Onsager's bound for 53 ions in a round harmonic trap

53 classical point ions move in three dimensions: 50 of kind A (charge q = 1, stiffness s = 1) and 3 of kind B (charge q = 3, stiffness s = 8). A pair at distance r has the energy qq′/r, and the trap gives each particle qsρ²/2, where ρ is its distance from the centre. Enclose the lowest energy E₀.

Bounds are rounded outwards (lower ones down, upper ones up). Percentage gaps come from the printed bounds.

Onsager's idea is to smear each charge over a ball of radius a. By Newton's theorem that can only lower the repulsions, and it adds the self-energy 3q²/(5a). The result is a charged fluid, whose energy is convex in its density, so it can't lie below the fluid's equilibrium.

The fluid. A layer that encloses the charge y balances at ρ³ = y/s, and adds (3/2)(sy²)^(1/3) per unit charge, whose integral is 0.9(sy⁵)^(1/3). Stiffer kinds lie inside, with empty gaps between them.
kind | y | ρ | energy
B | 0 to 9 | 0 to 1.04 | 70.09
A | 9 to 59 | 2.08 to 3.893 | 769.71
The total is 839.80.

Smearing also raises a particle's trap energy by (3/10)qsa². The two costs are least at a³ = q/s, when the ball has the fluid's density, and then total 0.9q²/a. The table uses the unrounded a.
kind | a | cost each | cost in all
A | 1 | 0.9 | 45.00
B | 0.7211 | 11.23245 | 33.70
Subtracting 78.70 gives E₀ ≥ 761.10.

The best of 300 numerical descents gives 761.10 ≤ E₀ ≤ 764.71. Its particles lie at these ρ:
kind | fluid | crystal | 2a | median distance to the nearest particle of any kind
A | 2.08–3.89 | 50 at 3.08–3.14 | 2.00 | 1.57
B | 0.00–1.04 | 3 at 0.60 | 1.44 | 1.04

Overlapping balls account for 17.6% of the gap (uncertified, from unrounded values): 144 AA pairs within 2.00, the closest at 1.55 (7.4%) and 3 BB pairs within 1.44, the closest at 1.04 (10.2%). The rest is the smeared crystal's energy above the fluid's. Relative to the correlation energy, 75.09, by which the crystal undercuts the 839.80 of the fluid, the gap is 4.8%. Other shapes, each at its best size, do no better:
smearing | lower bound | gap
hollow spheres | 757.17 | 10%
Gaussian clouds | 758.43 | 8.4%
balls of one radius, 0.858 | 759.00 | 7.6%

By the virial theorem the trap holds a third of E₀, so in any ground state its energy is between 253.70 and 254.91.